How low can the lattice energy of rigid-ion CaGeN₂ be, over all crystal structures?

Ions are modelled as classical hard spheres with central point charges: Ca²⁺ of radius 1 Å, Ge⁴⁺ of radius 0.5 Å and N³⁻ of radius 1.45 Å. Two ions that don't overlap have the energy Z_i Z_j/r, with r in Å, so the unit is e²/(4πε₀ Å), about 14.4 eV. The radii only define a model, which needn't reproduce a real compound. Bound E₀, the infimum of the Ewald energy per formula unit over all periodic arrangements with the composition CaGeN₂, at any density and with any cell.

Bounds are rounded outwards (lower ones down, upper ones up). Gaps come from the printed bounds.

Onsager spreads each charge over its ion's surface. By Newton's theorem no pair energy changes, and the total with the self-energies Z²/(2R) is a nonnegative field energy. So E₀ ≥ −(4/1 + 16/0.5 + 18/1.45)/2 ≈ −(4 + 32 + 12.4138)/2 ≥ −24.21. Shells of like sign may overlap, since that only lowers their repulsion. So the cations' shells can grow by δ if the anions' shrink by δ. The best δ solves 4/(1 + δ)² + 16/(0.5 + δ)² = 18/(1.45 − δ)², and δ = 0.47 gives E₀ ≥ −(4/1.47 + 16/0.97 + 18/0.98)/2 ≈ −(2.7211 + 16.4948 + 18.3673)/2 ≥ −18.80.

The contact distances are Ca–Ca 2, Ca–Ge 1.5, Ca–N 2.45, Ge–Ge 1, Ge–N 1.95, N–N 2.9, and the radius ratios are 0.69 and 0.34. Each structure type (or its antitype) below has its free parameters tuned within a range and is shrunk until ions touch. Only the nearest shells are listed.
type | N around Ca | N around Ge | touching, to 0.5% | volume (Å³) | E, at most
α-NaFeO₂ (c/a = 6.15) | 6 at 2.45, 6 at 3.80 | 6 at 2.05, 6 at 3.55 | Ca–N, N–N | 43.4 | −15.09
chalcopyrite (c/a = 1.73) | 4 at 2.45, 4 at 3.76 | 4 at 1.95, 4 at 4.04 | Ca–N, Ge–N | 62.4 | −14.87
γ-LiFeO₂ (c/a = 1.81) | 6 at 2.46, 8 at 3.97 | 2 at 1.95, 4 at 2.46 | Ca–N, Ge–N | 52.7 | −14.37
The first is R-3m (hexagonal axes) with a = 2.901 and c/a = 6.151, Ca at (0, 0, 0), Ge at (0, 0, 1/2), N at (0, 0, 0.233).
The α-NaFeO₂ type lies 3.71 above the better smearing bound. Overlapping shells account (from unrounded values) for under 0.1% (Ca–Ca), and field energy for the rest.

More generally, replace each pair energy by a smooth h_ij(r) that is no larger beyond contact. If the matrix of Fourier transforms ĥ_ij(k) is positive semidefinite, the sum of h over all pairs and self-pairs is a sum of squares over k, so E₀ ≥ −[h_CaCa(0) + h_GeGe(0) + 2h_NN(0)]/2. A semidefinite program takes h_ij as a Gaussian-smoothed pair energy plus a polynomial in r² times a Gaussian, and interval arithmetic verifies it. Its dual is the relaxed optimum, a set of neighbour shells (uncertified, and counted only above 0.02 neighbours) that no crystal need have. Gaps are relative to the best lattice energy found.
method | N touching Ca | N touching Ge | h_CaCa(0), h_GeGe(0), h_NN(0) | lower bound | gap | seconds (per Gaussian width)
ionic radii | – | – | 4.000, 32.000, 6.207 | −24.21 | 60% | –
shifted radii | – | – | 2.721, 16.495, 9.184 | −18.80 | 25% | –
degree 3 | 3.87 | 8.16 | 2.306, 12.691, 9.234 | −16.74 | 11% | 1.8
degree 7 | 3.07 | 7.22 | 2.202, 12.277, 9.029 | −16.27 | 7.8% | 1.6
degree 15 | 3.05 | 7.1 | 2.205, 12.260, 8.981 | −16.22 | 7.5% | 4.1
degree 23 | 3.05 | 7.09 | 2.204, 12.256, 8.983 | −16.22 | 7.5% | 5.5
So −16.22 ≤ E₀ ≤ −15.09.

nearest shells | relaxed optimum | α-NaFeO₂ type
Ca around Ca | 6.45 at 3.87, 21.9 at 7.11 | 6 at 2.90, 6 at 5.02
Ge around Ca | 2.48 at 3.36, 7.88 at 5.46 | 6 at 3.41, 6 at 4.48
N around Ca | 3.05 at 2.45, 3.43 at 4.01 | 6 at 2.45, 6 at 3.80
Ge around Ge | 10.8 at 2.86, 3.43 at 3.63 | 6 at 2.90, 6 at 5.02
N around Ge | 7.09 at 1.95, 12.7 at 3.47 | 6 at 2.05, 6 at 3.55
N around N | 12.6 at 2.90, 8.92 at 4.38 | 9 at 2.90, 3 at 3.95
Without the hard cores between like charges, the bound falls to −16.78, and the optimum has N–N pairs at 2.55.